Replacing the long-range repulsion in a 10-dot piece of the square lattice by a short-range lower bound

The dots, with one orbital each, lie on a square grid:

 1   2   3   4
 5       6   7
 8   9  10

The 11 nearest-neighbour bonds are 1–2–3–4, 6–7, 8–9–10, 1–5, 3–6, 4–7, 5–8 and 6–10. The Hamiltonian is H = −t Σ hᵢⱼ + U Σ nᵢ↑nᵢ↓ + Σ Vᵢⱼnᵢnⱼ, where hᵢⱼ = Σσ (c†ᵢσ cⱼσ + h.c.) hops along a bond. Here t = 1 and U = 4, so energies are in units of t. The last sum has each pair of dots once. At r spacings apart, Vᵢⱼ is 1.6/r rounded to 0.01.

E₀ is the lowest energy of this finite extended Hubbard model with three electrons. How much of the repulsion can a short-range model keep, while staying below it as an operator?

Bounds are rounded outwards (lower ones down, upper ones up), and the uniform repulsion W is rounded down. Errors come from the printed numbers.

Up to one-body terms the repulsion is ½Σᵢⱼ Vᵢⱼnᵢnⱼ, with Vᵢᵢ = U. Some of its rows are:
dot 1: 4.00, 1.60, 0.80, 0.53, 1.60, 0.72, 0.51, 0.80, 0.72, 0.57
dot 2: 1.60, 4.00, 1.60, 0.80, 1.13, 1.13, 0.72, 0.72, 0.80, 0.72
dot 3: 0.80, 1.60, 4.00, 1.60, 0.72, 1.60, 1.13, 0.57, 0.72, 0.80
dot 4: 0.53, 0.80, 1.60, 4.00, 0.51, 1.13, 1.60, 0.44, 0.57, 0.72
dot 5: 1.60, 1.13, 0.72, 0.51, 4.00, 0.80, 0.53, 1.60, 1.13, 0.72
dot 6: 0.72, 1.13, 1.60, 1.13, 0.80, 4.00, 1.60, 0.72, 1.13, 1.60
dot 7: 0.51, 0.72, 1.13, 1.60, 0.53, 1.60, 4.00, 0.51, 0.72, 1.13
dot 8: 0.80, 0.72, 0.57, 0.44, 1.60, 0.72, 0.51, 4.00, 1.60, 0.80

Put xᵢ = nᵢ − ρᵢ, with ρ = (0.27, 0.19, 0.39, 0.36, 0.33, 0.35, 0.32, 0.37, 0.21, 0.21) rounded from the density of H's numerical ground state, so that Σxᵢ = 0; all eigenvalues below are on such neutral vectors. If V − W is positive semidefinite on them, dropping ½x·(V − W)x can only lower the energy. This is Onsager's argument, and it leaves the repulsion W and a one-body potential. The simpler model's ground state, tried in the full H, also gives an upper bound. A uniform on-site W can be as large as V's least eigenvalue, 1.832, whose charge pattern is (0.16, −0.33, 0.60, −0.41, −0.03, −0.46, 0.31, 0.01, −0.01, 0.16). With W = 1.83, the dropped term's mean in H's numerical ground state is spread over V's eigenvectors as follows.

eigenvalue v | ⟨x²⟩ along it | ½(v − 1.83)⟨x²⟩
1.832 | 0.3332 | 0.0003
1.991 | 0.2989 | 0.024
2.057 | 0.2439 | 0.028
2.310 | 0.2932 | 0.070
2.538 | 0.2952 | 0.105
2.985 | 0.2698 | 0.156
3.371 | 0.2143 | 0.165
4.623 | 0.1455 | 0.203
5.538 | 0.0863 | 0.160

A small semidefinite program then chooses, for each of three ranges, a W that is positive semidefinite on neutral vectors and makes that mean nearly least, and V − W ⪰ 0 is checked exactly after rounding. The table has each entry where some W isn't 0.

dot or pair | V | W on-site | W up to one bond | W up to two bonds
1 | 4.00 | 2.02 | 3.08 | 3.30
2 | 4.00 | 1.91 | 2.55 | 3.08
3 | 4.00 | 1.58 | 2.57 | 3.31
4 | 4.00 | 1.85 | 3.28 | 3.18
5 | 4.00 | 1.91 | 2.47 | 2.86
6 | 4.00 | 1.74 | 2.16 | 2.96
7 | 4.00 | 2.21 | 2.65 | 3.12
8 | 4.00 | 2.11 | 2.99 | 3.31
9 | 4.00 | 1.77 | 2.72 | 2.95
10 | 4.00 | 2.21 | 2.64 | 3.13
1–2 | 1.60 | 0 | 0.60 | 0.82
1–5 | 1.60 | 0 | 0.52 | 0.77
2–3 | 1.60 | 0 | 0.49 | 0.86
3–4 | 1.60 | 0 | 0.59 | 0.92
3–6 | 1.60 | 0 | 0.20 | 0.77
4–7 | 1.60 | 0 | 0.75 | 0.82
5–8 | 1.60 | 0 | 0.52 | 0.75
6–7 | 1.60 | 0 | 0.17 | 0.67
6–10 | 1.60 | 0 | 0.32 | 0.68
8–9 | 1.60 | 0 | 0.64 | 0.78
9–10 | 1.60 | 0 | 0.68 | 0.77
1–3 | 0.80 | 0 | 0 | 0.20
1–8 | 0.80 | 0 | 0 | 0.15
2–4 | 0.80 | 0 | 0 | 0.06
2–5 | 1.13 | 0 | 0 | 0.28
2–6 | 1.13 | 0 | 0 | 0.24
3–7 | 1.13 | 0 | 0 | 0.45
3–10 | 0.80 | 0 | 0 | 0.07
4–6 | 1.13 | 0 | 0 | 0.27
5–9 | 1.13 | 0 | 0 | 0.16
6–9 | 1.13 | 0 | 0 | 0.22
7–10 | 1.13 | 0 | 0 | 0.32
8–10 | 0.80 | 0 | 0 | 0.20

Each interacting model's energy is certified by Cholesky factorization in every spin sector, in about 0.03 s. The best determinant found gives −3.124, which is 0.247 above the last row's upper bound. Errors are measured from that bound, as shares of this correlation energy.

W | largest eigenvalue of V − W | dropped term's mean in H's state | Σ⟨nᵢ↑nᵢ↓⟩ in the simpler model | E₀ ≥ | E₀ ≤ | lower bound's error
none (Hartree) | 5.54 | 2.906 | 0.20 | −6.516 | −2.949 | 1273%
uniform on-site | 3.71 | 0.911 | 0.10 | −4.355 | −3.276 | 398%
on-site | 3.61 | 0.816 | 0.10 | −4.255 | −3.285 | 358%
up to one bond | 1.99 | 0.288 | 0.07 | −3.673 | −3.355 | 122%
up to two bonds | 0.92 | 0.095 | 0.07 | −3.469 | −3.368 | 40%
all of V | 0.00 | 0.000 | 0.06 | −3.372 | −3.371 | –

Cutting V off in the fluctuations x, while keeping the one-body potential, isn't safe. Taking U alone or U and the bonds' Vᵢⱼ as W leaves least eigenvalues of −2.17 and −1.85 in V − W, and gives energies of about −1.964 and −3.026, both above E₀.